Two strictly correlated electrons in a double dot

In continuous three-dimensional space, the density ρ is a sum of normalized Gaussians ∝ exp(−a|r − R|²) with centres R on the z axis: weight 1 with a = 1 at z = 0 and weight 1 with a = 0.5 at z = 2. At distance d the two electrons repel with 1/d. V is the least mean repulsion of any plan, a joint distribution of their positions with density ρ.

Bounds on V are rounded outwards (lower ones down, upper ones up). Percentages come from the printed numbers.

Let s be the distance from the z axis. Each electron has ⟨z⟩ = 1, a variance of 1.75 in z, and ⟨s²⟩ = 1.50. The mean d² is at most 4(1.75 + 1.50), which would need a fixed centre of mass. As 1/d is falling and convex in d², V ≥ 0.2773, which misses by 9.1% of V (in percentages, the best upper bound below stands for V). Independent electrons would repel by 0.565 (uncertified).

Putting them on opposite sides of the axis keeps ρ and maximizes d² = (z − z′)² + (s + s′)², which leaves a transport problem in the half-plane of (z, s). On a mesh, a plan that pairs cells gives an upper bound. A bilinear Kantorovich potential with u(r) + u(r′) ≤ 1/d everywhere gives V ≥ ∫ρu. Both allow for the curvature of 1/d, at most 2/d³, inside the cells, and for the density beyond the mesh.
cells | V ≥ | V ≤ | gap/V | time
18×6 | 0.260 | 0.311 | 17% | 0.1 s
30×10 | 0.2965 | 0.3066 | 3.3% | 0.2 s
48×16 | 0.30272 | 0.30545 | 0.90% | 1 s
72×24 | 0.30410 | 0.30509 | 0.32% | 12 s
108×36 | 0.30453 | 0.30494 | 0.13% | 130 s

Moving the dots, with their shapes fixed (72×24 cells):
centres | V ≥ | V ≤
0, 0.5 | 0.3631 | 0.3645
0, 1 | 0.3489 | 0.3503
0, 3 | 0.2548 | 0.2556

The rest is uncertified, from the finest mesh. For an electron at a given z, the table has the density per unit length, the mean number to its left, its partner's mean position and distance, u on and off the axis, and half the Hartree potential on the axis, which an independent partner would give. Only the potentials' slopes are comparable.
z | per length | number to the left | partner's z | distance | u, s = 0 | u, s = 1 | ½v_H
−1 | 0.21 | 0.08 | 1.7 | 3.1 | 0.144 | 0.116 | 0.59
−0.5 | 0.46 | 0.25 | 2.1 | 3.2 | 0.190 | 0.158 | 0.72
0 | 0.62 | 0.52 | 2.3 | 3.3 | 0.230 | 0.193 | 0.80
0.5 | 0.57 | 0.83 | 2.1 | 3.4 | 0.264 | 0.217 | 0.81
1 | 0.45 | 1.08 | 0.1 | 3.2 | 0.286 | 0.219 | 0.76
1.5 | 0.41 | 1.29 | −0.3 | 3.1 | 0.239 | 0.192 | 0.70
2 | 0.41 | 1.50 | −0.3 | 3.2 | 0.188 | 0.154 | 0.65
2.5 | 0.35 | 1.69 | −0.2 | 3.4 | 0.140 | 0.115 | 0.58
3 | 0.24 | 1.84 | 0.03 | 3.5 | 0.096 | 0.077 | 0.51
3.5 | 0.13 | 1.93 | 0.2 | 3.7 | 0.055 | 0.041 | 0.43

The plan has a correlation coefficient of −0.64 along the axis and −0.74 across it. Its mean d² is 10.966, against the limit of 13.0, and d has mean 3.3004 and spread 0.27. With 1.08 electrons below z = 1, both lie on one side of it with probability 0.08; the least possible is 0.08, and independence gives 0.50.